Gap of a valence-bond solid of spins 2 and 5/2

An infinite chain repeats the sites A, B, C, D, of spins 2, 2, 5/2, 5/2. H = Σhᵢ has P(4) on AB, P(5/2) + 3P(7/2) + 9P(9/2) on BC, P(4) + 3P(5) on CD and P(5/2) + 3P(7/2) + 9P(9/2) on DA, where P(J) projects two neighbours on total spin J. Bound the bulk gap Δ.

All bounds are rounded outwards (lower ones down, upper ones up). The percentage width comes from the printed bounds, as does the percentage after “at least”, which is rounded down.

The ground state Ω has n = 1, 3, 2, 3 spin-½ singlets on AB, BC, CD, DA, which caps J at 3, 3/2, 3, 3/2, and is unique by the AKLT argument. With x = Sᵢ·Sᵢ₊₁:
AB: J = 0, 1, 2, 3, 4 has x = −6, −5, −3, 0, 4, so h = (x + 6)(x + 5)(x + 3)x/2520
BC, DA: J = 1/2, 3/2, 5/2, 7/2, 9/2 has x = −7, −11/2, −3, 1/2, 5, so h = (x + 7)(2x + 11)(10x² − 47x + 525)/15120
CD: J = 0, 1, 2, 3, 4, 5 has x = −35/4, −31/4, −23/4, −11/4, 5/4, 25/4, so h = −(4x + 35)(4x + 31)(4x + 23)(4x + 11)(4x − 35)/19353600

Upper bounds. The single mode ΣuᵢSᵢᶻΩ is orthogonal to Ω. Sᵢᶻ raises a bond's total spin J by at most 1, so the bond costs K|uᵢ − uᵢ₊₁|², with K the product of the top J's probability, the mean squared matrix element and the first penalty. Correlations are ⟨SᵢᶻSⱼᶻ⟩ = (Sᵢ+1)(Sⱼ+1)/3 times −n/(n+2) for each bond between.
bond | J: probability | squared element | K | −n/(n+2)
AB | 0: 1/10, 1: 27/100, 2: 7/20, 3: 7/25 | 3 → 4: 3/7 | 3/25 | −1/3
BC | 1/2: 8/15, 3/2: 7/15 | 3/2 → 5/2: 6/5 | 14/25 | −3/5
CD | 0: 1/8, 1: 63/200, 2: 7/20, 3: 21/100 | 3 → 4: 20/21 | 1/5 | −1/2
DA | 1/2: 8/15, 3/2: 7/15 | 3/2 → 5/2: 6/5 | 14/25 | −3/5
For uᵢ = (−1)ⁱ a cell has energy 144/25 and squared norm 5383/141, so Δ ≤ 0.151. Multiplying uᵢ by 1, 1, 2, 2 on A, B, C, D changes these to 344/25 and 13090/141, so Δ ≤ 0.149. Optimizing a plane wave that alters Ω's matrix-product tensors on 1, 2, 3 sites (27, 152, 632 parameters, 3 s) gives Δ ≤ 0.134, 0.107, 0.1050 at a phase per cell of 0. On 2 sites, waves with Sᶻ = 0, 1, 2 give 0.107, 0.107, 0.311.

On three sites the penalized spins of the two bonds overlap by 6j symbols. The lowest sectors of h₁ + h₂ with several states in which both bonds can be penalized:
sites | total spin | bond spins | overlaps | least nonzero level
ABC | 3/2 | 4 × 5/2,7/2 | [[3√30/70,√10/70]] | 245E³ − 1225E² + 1700E − 693 = 0, E = 0.7639
ABC | 5/2 | 4 × 5/2,7/2,9/2 | [[9√15/70,8√5/105,1/42]] | 735E⁴ − 10290E³ + 37970E² − 45668E + 14337 = 0, E = 0.4841
ABC | 7/2 | 4 × 5/2,7/2,9/2 | [[3√11/14,√66/21,√15/42]] | 98E⁴ − 1372E³ + 4995E² − 5404E + 891 = 0, E = 0.1998
BCD | 2 | 5/2,7/2,9/2 × 4 | [[9√15/70], [8√5/105], [1/42]] | 735E⁴ − 10290E³ + 37970E² − 45668E + 14337 = 0, E = 0.4841
BCD | 3 | 5/2,7/2,9/2 × 4,5 | [[3√10/14,√165/42], [13√2/42,√33/63], [√22/42,√3/126]] | 0.1480
BCD | 4 | 5/2,7/2,9/2 × 4,5 | [[√22/14,√77/14], [3√10/14,√35/21], [3√2/14,√7/42]] | 686E⁴ − 11662E³ + 61523E² − 118615E + 64086 = 0, E = 0.8747
DAB has the same least levels as ABC.
CDA has the same least levels as BCD.
Over all sectors, listed or not, the nonzero levels are at least 0.1997 on ABC and DAB; 0.1479 on BCD and CDA. As H² ≥ Σ(hᵢ + hᵢ₊₁)² − Σhᵢ², and h² is at most its largest weight times h, H² ≥ γH holds with γ, set by BC, equal to 0.1997 + 0.1479 − 9, which is not positive.

Lower bounds. Let εₘ be the least nonzero level of m consecutive terms with open ends. Terms more than 1 apart commute, so their products are ≥ 0, and ‖h‖ ≤ 9. Squaring the block and adding its translates, as Knabe did, then gives Δ ≥ (mεₘ − 9)/(m − 1), which no length below makes positive. More flexibly, a semidefinite program makes Σᵢⱼhᵢhⱼ/(m − |i − j|) − γΣhᵢ/m + Y⊗1 − 1⊗Y ≥ 0 on the block, where Y acts on the excited states of m − 1 terms, within each total spin. Over all translates Y cancels and only distant products are missing, so H² ≥ γH and Δ ≥ γ.
m | largest matrix | εₘ ≥ | its total spin and sites | unknowns in Y | γ | seconds
2 | 5 | 0.1479 | 3, BCD | 9 | fails (≈ −0.80) | 0.09
3 | 20 | 0.1306 | 1, BCDA | 172 | fails (≈ −0.018) | 0.4
4 | 95 | 0.1249 | 3, ABCDA | 3354 | 0.0958 | 12
5 | 470 | 0.1266 | 1, ABCDAB | – | not run | 2

What mattered at m = 4. Each version of that inequality is limited by a worst block state (uncertified), whose products at distance 0, 1, … add up to about the best γ, in units of its energy. With Y = 0 it has 20, 30, 30, 20% of its energy on successive terms (averaged over degenerate states), whereas Y forces equal shares, on average over where the block starts.
version | % of its energy in the leading parts of h | products by distance | γ
Y = 0 | CD(4): 33, BC(5/2): 23, DA(5/2): 23, AB(4): 16, the rest: 5 | 1.109, −1.362, 0.132, 0.002 | none
no products beyond distance 1 | CD(4): 32, BC(5/2): 21, DA(5/2): 21, AB(4): 19, the rest: 7 | 1.159, −1.381 | none
full | CD(4): 36, BC(5/2): 22, DA(5/2): 22, AB(4): 17, the rest: 3 | 1.0711, −1.1446, 0.1663, 0.0030 | 0.0958

So 0.0958 ≤ Δ ≤ 0.1050, a width of 8.8% of the upper bound. The bound from the best explicit u above is too high by at least 41%.